Ground-state bootstrap of three planar rotors with cosine coupling

The angles φⱼ have period 2π, and nⱼ = −i ∂/∂φⱼ has no cut-off. H = n₁² + n₂² + n₃² + V, with
  V = −6 cos φ₁ − cos φ₂ − 4 cos φ₃ − cos(φ₁ − φ₃) − 4 cos(φ₂ + φ₃).
Bound the ground energy E₀ on both sides.

Bounds, including derived ones, are rounded outwards (lower ones down, upper ones up). Gaps and growth factors come from the printed numbers.

The ground state is invariant under (φ₁, φ₂, φ₃) → (−φ₁, −φ₂, −φ₃). For an angle θ, write i[H, θ] = 2κm with [θ, m] = i, and V′ = i[m, V]. The stationarity of m sin tθ is the recursion 2κt⟨m cos tθ m⟩ = ⟨V′ sin tθ⟩ − ½κt³⟨cos tθ⟩. For instance, at t = 1:
  θ = φ₁: κ = 1, m = n₁, V′ = 6 sin φ₁ + sin(φ₁ − φ₃)
    ⟨m cos θ m⟩ = 1.5 − 0.25⟨cos φ₁⟩ + 0.25⟨cos φ₃⟩ − 1.5⟨cos 2φ₁⟩ − 0.25⟨cos(2φ₁ − φ₃)⟩
  θ = φ₁ − φ₃: κ = 2, m = 0.5n₁ − 0.5n₃, V′ = 3 sin φ₁ − 2 sin φ₃ + sin(φ₁ − φ₃) − 2 sin(φ₂ + φ₃)
    ⟨m cos θ m⟩ = 0.125 + 0.25⟨cos φ₁⟩ + 0.375⟨cos φ₃⟩ + 0.25⟨cos(φ₁ + φ₂)⟩ − 0.25⟨cos(φ₁ − φ₃)⟩ − 0.375⟨cos(2φ₁ − φ₃)⟩ − 0.25⟨cos(φ₁ − 2φ₃)⟩ − 0.125⟨cos(2φ₁ − 2φ₃)⟩ − 0.25⟨cos(φ₁ − φ₂ − 2φ₃)⟩
  θ = φ₂ + φ₃: κ = 2, m = 0.5n₂ + 0.5n₃, V′ = 0.5 sin φ₂ + 2 sin φ₃ − 0.5 sin(φ₁ − φ₃) + 4 sin(φ₂ + φ₃)
    ⟨m cos θ m⟩ = (8 + 4⟨cos φ₂⟩ + ⟨cos φ₃⟩ + ⟨cos(φ₁ + φ₂)⟩ − 4⟨cos(φ₂ + φ₃)⟩ − ⟨cos(2φ₂ + φ₃)⟩ − 4⟨cos(φ₂ + 2φ₃)⟩ − ⟨cos(φ₁ − φ₂ − 2φ₃)⟩ − 8⟨cos(2φ₂ + 2φ₃)⟩)/16

For a real periodic F, H is the local energy ε = (H exp F)/exp F plus a positive form in the operators ∂ⱼ − ∂ⱼF. Take
  F = 1.6 cos φ₁ + 0.8 cos φ₂ + 1.3 cos φ₃ + 0.1 cos(φ₁ − φ₃) + 0.5 cos(φ₂ + φ₃)
  ∂₁F = −1.6 sin φ₁ − 0.1 sin(φ₁ − φ₃)
  ∂₂F = −0.8 sin φ₂ − 0.5 sin(φ₂ + φ₃)
  ∂₃F = −1.3 sin φ₃ + 0.1 sin(φ₁ − φ₃) − 0.5 sin(φ₂ + φ₃)
  ε = −2.705 − 4.53 cos φ₁ − 0.85 cos φ₂ − 3.26 cos φ₃ + 1.28 cos 2φ₁ − 0.05 cos(φ₁ + φ₂) − 0.8 cos(φ₁ − φ₃) + 0.32 cos 2φ₂ − 3 cos(φ₂ + φ₃) + 0.845 cos 2φ₃ + 0.16 cos(2φ₁ − φ₃) + 0.13 cos(φ₁ − 2φ₃) + 0.4 cos(2φ₂ + φ₃) + 0.65 cos(φ₂ + 2φ₃) + 0.01 cos(2φ₁ − 2φ₃) + 0.05 cos(φ₁ − φ₂ − 2φ₃) + 0.25 cos(2φ₂ + 2φ₃)
A sum of squares proves ε ≥ −11.46, so E₀ ≥ −11.46.

At level L, an operator O combines products of up to L of V's exponentials, and of up to L − 1 with one nⱼ. Every state has ⟨O†O⟩ ≥ 0, and the ground state is stationary and has ⟨O†[H, O]⟩ ≥ 0 too. The least and greatest ⟨H⟩ that they allow bound E₀, by exactly checked semidefinite duals. The gap is from the lower bound to the best trial energy, relative to the zero-point energy, E₀ − min V ≈ 5.13.

L | operators | lower, from ⟨O†O⟩ alone | lower | upper | gap | seconds
1 | 14 | −11.25 | −11.19 | none | 0.062 | 0.1
2 | 78 | −10.888 | −10.8751 | −10.14 | 5.3×10⁻⁴ | 16

Trial states give E₀ ≤ −10.71 (a product state) and E₀ ≤ −10.8724 (all |nⱼ| ≤ 9). With constraints left out at level 2:

restriction | lower | distance from the best trial energy grows by
no new operator uses φ₁ | −10.8807 | ×3.1
no new operator uses φ₂ + φ₃ | −10.8775 | ×1.9
no new operator uses φ₂ | −10.8790 | ×2.4

The constraints bound other means too. The last two columns are uncertified.

mean of | certified at level 2, with ⟨H⟩ ≤ the trial energy | an optimum of ⟨O†O⟩ ≥ 0 at level 1 | product state
cos(φ₁ − φ₃) | [0.7572, 0.7584] | 0.76 | 0.76
cos(φ₂ + φ₃) | [0.7778, 0.7801] | 0.78 | 0.73
cos φ₁ | [0.86339, 0.86434] | 0.86 | 0.86
cos φ₂ | [0.8064, 0.8092] | 0.81 | 0.83

O = 0.1 sin φ₁ − sin φ₂ + 0.7 sin φ₃ − 0.1 sin(φ₂ + φ₃) has zero mean, ⟨O[H, O]⟩ ≤ 1.153 and ⟨O²⟩ ≥ 0.537, so E₁ − E₀ ≤ 2.148 (diagonalization gives 2.010). The harmonic approximation min V + ½Σω, with min V ≈ −16 and ω ≈ 2.22, 3.72, 4.82, gives −10.62, which is provably too high.